Relaxation rate of a facilitated spin chain with additive rates

In equilibrium the sites of an infinite chain independently hold 0 or 1, with probabilities 1/3 and 2/3. Site i is redrawn at a rate equal to the number of the sets {i − 2, i − 1}, {i − 2, i + 2} and {i + 1, i + 2} that hold only 1's. Bound the generator's gap Δ.

All bounds are rounded outwards (lower ones down, upper ones up). The percentage width comes from the printed bounds.

Minus the generator is H = Σhᵢ, where hᵢ = g(1 − average over site i), and the rate g depends on the context, which is written with a dot for that site. A site with 11 on its right is always mobile, so that string can spread to free any site, and only constants are invariant.

On 2 free sites (in parentheses) between fixed ones, the slowest blocks of H are
00(00,01,10,11)11 (and 1 more with this spectrum): [[2,−2,0,0], [−1,3,0,−2], [0,0,2,−2], [0,−1,−1,2]]/3, characteristic polynomial x(x − 1)(3x² − 6x + 2), eigenvalues 0, (3 − √3)/3, 1, (3 + √3)/3
00(01,11)10 (and 3 more with this spectrum): [[2,−2], [−1,1]]/3, eigenvalues 0, 1
01(00,01,10,11)11 (and 1 more with this spectrum): [[4,−4,0,0], [−2,4,0,−2], [0,0,6,−6], [0,−1,−3,4]]/3, characteristic polynomial x(9x³ − 54x² + 92x − 36), eigenvalues 0, 0.556, 2.26, 3.18
01(01,10,11)10: [[2,0,−2], [0,2,−2], [−1,−1,2]]/3, eigenvalues 0, 2/3, 4/3
01(10,11)01 (and 1 more with this spectrum): [[4,−4], [−2,2]]/3, eigenvalues 0, 2
10(00,01,10,11)11 (and 1 more with this spectrum): [[4,−2,−2,0], [−1,5,0,−4], [−1,0,3,−2], [0,−2,−1,3]]/3, characteristic polynomial x(x − 1)(3x² − 12x + 11), eigenvalues 0, 1, (6 − √3)/3, (6 + √3)/3

On 3 free sites, the slowest blocks of H are
00(000,001,010,011,100,101,110,111)11 (and 1 more with this spectrum): [[2,−2,0,0,0,0,0,0], [−1,3,0,−2,0,0,0,0], [0,0,2,−2,0,0,0,0], [0,−1,−1,4,0,0,0,−2], [0,0,0,0,4,−4,0,0], [0,0,0,0,−2,4,0,−2], [0,0,0,0,0,0,6,−6], [0,0,0,−1,0,−1,−3,5]]/3, characteristic polynomial x(729x⁷ − 7290x⁶ + 28431x⁵ − 55512x⁴ + 57906x³ − 31956x² + 8600x − 864), eigenvalues 0, 0.245, 0.464, 0.633, 1.16, …
01(000,001,010,011,100,101,110,111)11 (and 1 more with this spectrum): [[4,−2,−2,0,0,0,0,0], [−1,5,0,−4,0,0,0,0], [−1,0,3,−2,0,0,0,0], [0,−2,−1,5,0,0,0,−2], [0,0,0,0,8,−4,−4,0], [0,0,0,0,−2,8,0,−6], [0,0,0,0,−2,0,8,−6], [0,0,0,−1,0,−3,−3,7]]/3, characteristic polynomial x(3x − 8)(243x⁶ − 3240x⁵ + 16362x⁴ − 39816x³ + 48375x² − 26812x + 4752), eigenvalues 0, 0.317, 1.15, 1.49, 2.50, …

Upper bounds. A test function Σₓe^(ikx)uₓ gives Δ ≤ f/S, its Dirichlet form over its variance, per site. Below, [w] is 1 where the string w occurs and 0 elsewhere. For u = [000000] at k = 0, f sums probability × rate × |change|² over one direction of each move that contributes: 00000(1→0)11 8/6561 × 1/3 × 1; 11(1→0)00000 8/6561 × 1/3 × 1. S is the Fourier sum of the covariances at all distances, and both come from unrounded values. The best few distinct bounds from each length of string, with k the best multiple of π/2 or π/3 for each u:
u | mean | covariance at distance 0, 1, … | k | S | f | Δ ≤
[0] | 1/3 | 2/9 | 0 | 2/9 | 8/27 | 4/3
[00] | 1/9 | 8/81, 2/81 | 0 | 4/27 | 112/729 | 28/27
[01] | 2/9 | 14/81, −4/81 | π | 22/81 | 296/729 | 148/99
[000] | 1/27 | 26/729, 8/729, 2/729 | 0 | 46/729 | 8/243 | 12/23
[010] | 2/27 | 50/729, −4/729, 8/729 | π | 74/729 | 40/729 | 20/37
[0000] | 1/81 | 80/6561, 26/6561, 8/6561, 2/6561 | 0 | 152/6561 | 16/2187 | 6/19
[00000] | 1/243 | 242/59049, 80/59049, 26/59049, 8/59049, … | 0 | 158/19683 | 16/6561 | 24/79
[000000] | 1/729 | 0.00137, 0.000455, 80/531441, 26/531441, … | 0 | 1444/531441 | 16/19683 | 108/361
Optimizing u on 2, 3, 7, 9 sites (2, 4, 64, 256 parameters, 0.2 s) gives Δ ≤ 1.01, 0.402, 0.183, 0.158 at k = 0.

Lower bounds. Let εₘ be the least nonzero level of m consecutive terms with the worst fixed boundary. Terms more than 2 apart commute, so their products are ≥ 0, and ‖h‖ ≤ 3. Squaring the block and adding its translates, as Knabe did, then gives Δ ≥ (mεₘ − 2² × 3)/(m − 2), which no length below makes positive. More flexibly, a semidefinite program makes Σᵢⱼhᵢhⱼ/(m − |i − j|) − γΣhᵢ/m + Y⊗1 − 1⊗Y ≥ 0 on the block, where Y acts on the excited states of m − 1 terms, within each class of strings that they connect. Over all translates Y cancels and only distant products are missing, so H² ≥ γH and Δ ≥ γ.
m | largest matrix | εₘ ≥ | that boundary | unknowns in Y | γ | seconds
3 | 8 | 0.2450 | 00…11 | 51 | fails (≈ −0.47) | 0.04
4 | 16 | 0.1670 | 00…11 | 269 | fails (≈ −0.11) | 0.07
5 | 32 | 0.1334 | 00…11 | 1262 | 0.0239 | 0.7
6 | 64 | 0.1122 | 00…11 | 5639 | 0.0369 | 25
7 | 128 | 0.0988 | 00…11 | – | not run | 0.1
8 | 256 | 0.0894 | 00…11 | – | not run | 0.4

What mattered at m = 5. Each version of that inequality is limited by a worst block state (uncertified), whose products at distance 0, 1, … add up to about the best γ, in units of its energy. With Y = 0 it has 19.3, 13.3, 34.8, 13.3, 19.3% of its energy on successive terms (averaged over degenerate states), whereas Y forces equal shares.
version | % of its energy in the leading contexts | products by distance | γ
Y = 0 | 01·11: 34, 11·10: 34, 10·11: 8, 11·01: 8, the rest: 16 | 1.254, −0.534, −1.092, 0.065, 0.023 | none
no products beyond distance 2 | 01·11: 31, 11·10: 31, 11·11: 9, 10·11: 8, the rest: 21 | 1.324, −0.480, −1.027 | none
full | 01·11: 29, 11·10: 29, 00·11: 13, 11·00: 13, the rest: 16 | 1.1903, −0.4208, −0.7778, 0.0237, 0.0084 | 0.0239

So 0.0369 ≤ Δ ≤ 0.158, a width of 77% of the upper bound.